Three lower bounds compared for a sech-type well on the line

(a) A particle on the line has H = −d²/dx² + V with V = 2 sech²x − 12 sech⁴x (ħ²/2m = 1). E₀ is its lowest energy. Bound E₀ by a solvable potential, by a factorization and by Temple's inequality.
(b) As in (a), with V = 6 sech²x − 12 sech⁴x.

Bounds are rounded outwards (lower ones down, upper ones up), and energy variances are rounded up. Gaps, percentages and ratios of misses come from the rounded numbers as printed.

(a) The ground state has no node, so work among even states. Put y = sech²x ∈ (0, 1], so that y′ = −2y tanh x, tanh²x = 1 − y and V = 2y − 12y².

The Pöschl–Teller potential V₀ = −88y/9 has levels eₙ = −(8/3 − 2n)² for n < 4/3, and a continuum from 0. Since
  V − V₀ + 2/9 = 2/9 + 106y/9 − 12y² = (1 − y)(2/9 + 12y) ≥ 0
min–max gives E₀ ≥ −64/9 − 2/9 = −22/3.

For real W(x), integrating ‖ψ′ + Wψ‖² by parts gives H = A†A + U, with A = d/dx + W and U = V + W′ − W². As A†A ≥ 0, E₀ ≥ inf U, and a number lies under U if the difference can be written with no negative term. With W = (a + by) tanh x, U = −a² + (a² − 2ab + a − 2b + 2)y + (2ab − b² + 3b − 12)y² + b²y³, and inf U is largest near a = 2.49 and b = 1.33. For W = (99/40 + 27y/20) tanh x,
  W′ = 81y²/20 − 9y/40 and W² = 9801/1600 + 891y/1600 − 243y²/50 − 729y³/400
  U = −9801/1600 + 1949y/1600 − 309y²/100 + 729y³/400
  U + 1241/200 = (y − 7/8)²(293/3200 + 729y/400) + (1/128)(y − 87/80)² + 27/819200 ≥ 0
so E₀ ≥ −1241/200 = −6.205.

Let E₁ be the bottom of the rest of the spectrum in this sector. With the same comparison to V₀ = −88y/9, min–max gives E₁ ≥ −4/9 − 2/9 = −2/3. If E₁ ≥ ρ, then (H − E₀)(H − ρ) ≥ 0, so a state of mean energy η < ρ and variance σ² gives Temple's bounds η − σ²/(ρ − η) ≤ E₀ ≤ η.

For ψ = (1 + y/2)φ with φ = sech³x, (H + 6)ψ = (−3 + 9y/2 + 4y² − 6y³)φ. Averaging over the normalized φ², ⟨yⁿ⁺¹⟩/⟨yⁿ⟩ = 2(n + 3)/(2n + 7), so ⟨y⟩ = 6/7, ⟨y²⟩ = 16/21, ⟨y³⟩ = 160/231, ⟨y⁴⟩ = 640/1001, ⟨y⁵⟩ = 256/429 and ⟨y⁶⟩ = 4096/7293. Then
  ‖ψ‖² = ⟨1 + y + y²/4⟩ = 1 + 6/7 + 4/21 = 43/21
  (ψ, (H + 6)ψ) = ⟨−3 + 3y + 25y²/4 − 4y³ − 3y⁴⟩ = −3 + 18/7 + 100/21 − 640/231 − 1920/1001 = −97/273
  ‖(H + 6)ψ‖² = ⟨9 − 27y − 15y²/4 + 72y³ − 38y⁴ − 48y⁵ + 36y⁶⟩ = 9 − 162/7 − 20/7 + 3840/77 − 24320/1001 − 4096/143 + 49152/2431 = 2551/17017
so η = −6 + (−97/273)/(43/21) = −3451/559 and σ² = (2551/17017)/(43/21) − (97/559)² < 0.0432. Thus E₀ ≥ −3451/559 − 0.0432/(−2/3 + 3451/559) > −6.1814.

So −6.1814 ≤ E₀ ≤ −6.1735, a gap of 0.21% of the zero-point energy (3.82). Numerically (uncertified) E₀ ≈ −6.17629. On the same scale the lower bounds −7.3334, −6.2050 and −6.1814 miss it by 30%, 0.75% and 0.13%, and the upper by 0.073%. Here Temple's inequality comes 0.02871/0.00511 ≈ 5.6 times closer than the factorization.

(b) Put y = sech²x ∈ (0, 1], so that y′ = −2y tanh x, tanh²x = 1 − y and V = 6y − 12y².

The Pöschl–Teller potential V₀ = −6y has levels eₙ = −(2 − 2n)² for n < 1, and a continuum from 0. Since
  V − V₀ = 12y − 12y² = 12y(1 − y) ≥ 0
min–max gives E₀ ≥ −4.

With W = (a + by) tanh x, U = −a² + (a² − 2ab + a − 2b + 6)y + (2ab − b² + 3b − 12)y² + b²y³, and inf U is largest near a = 1.67 and b = 1.58. For W = (5/3 + 19y/12) tanh x,
  W′ = 19y²/4 − 3y/2 and W² = 25/9 + 5y/2 − 133y²/48 − 361y³/144
  U = −25/9 + 2y − 215y²/48 + 361y³/144
  U + 139/50 = 1/450 + 2y − 215y²/48 + 361y³/144 = (361/144)y(y − 645/722)² + (1/450 − 17y/23104) ≥ 0
so E₀ ≥ −139/50 = −2.78.

With the same comparison to V₀ = −6y, min–max gives E₁ ≥ 0.

For ψ = (1 + 3y/2)φ with φ = sech²x, (H + 3)ψ = (−1 − 15y/2 + 27y² − 18y³)φ. Averaging over the normalized φ², ⟨yⁿ⁺¹⟩/⟨yⁿ⟩ = 2(n + 2)/(2n + 5), so ⟨y⟩ = 4/5, ⟨y²⟩ = 24/35, ⟨y³⟩ = 64/105, ⟨y⁴⟩ = 128/231, ⟨y⁵⟩ = 512/1001 and ⟨y⁶⟩ = 1024/2145. Then
  ‖ψ‖² = ⟨1 + 3y + 9y²/4⟩ = 1 + 12/5 + 54/35 = 173/35
  (ψ, (H + 3)ψ) = ⟨−1 − 9y + 63y²/4 + 45y³/2 − 27y⁴⟩ = −1 − 36/5 + 54/5 + 96/7 − 1152/77 = 521/385
  ‖(H + 3)ψ‖² = ⟨1 + 15y + 9y²/4 − 369y³ + 999y⁴ − 972y⁵ + 324y⁶⟩ = 1 + 12 + 54/35 − 7872/35 + 42624/77 − 497664/1001 + 110592/715 = 695/1001
so η = −3 + (521/385)/(173/35) = −5188/1903 and σ² = (695/1001)/(173/35) − (521/1903)² < 0.0656. Thus E₀ ≥ −5188/1903 − 0.0656/(5188/1903) > −2.7503.

So −2.7503 ≤ E₀ ≤ −2.7262, a gap of 0.88% of the binding energy. Numerically (uncertified) E₀ ≈ −2.73484. On the same scale the lower bounds −4.0000, −2.7800 and −2.7503 miss it by 46%, 1.7% and 0.57%, and the upper by 0.32%. Here Temple's inequality comes 0.04516/0.01546 ≈ 2.9 times closer than the factorization.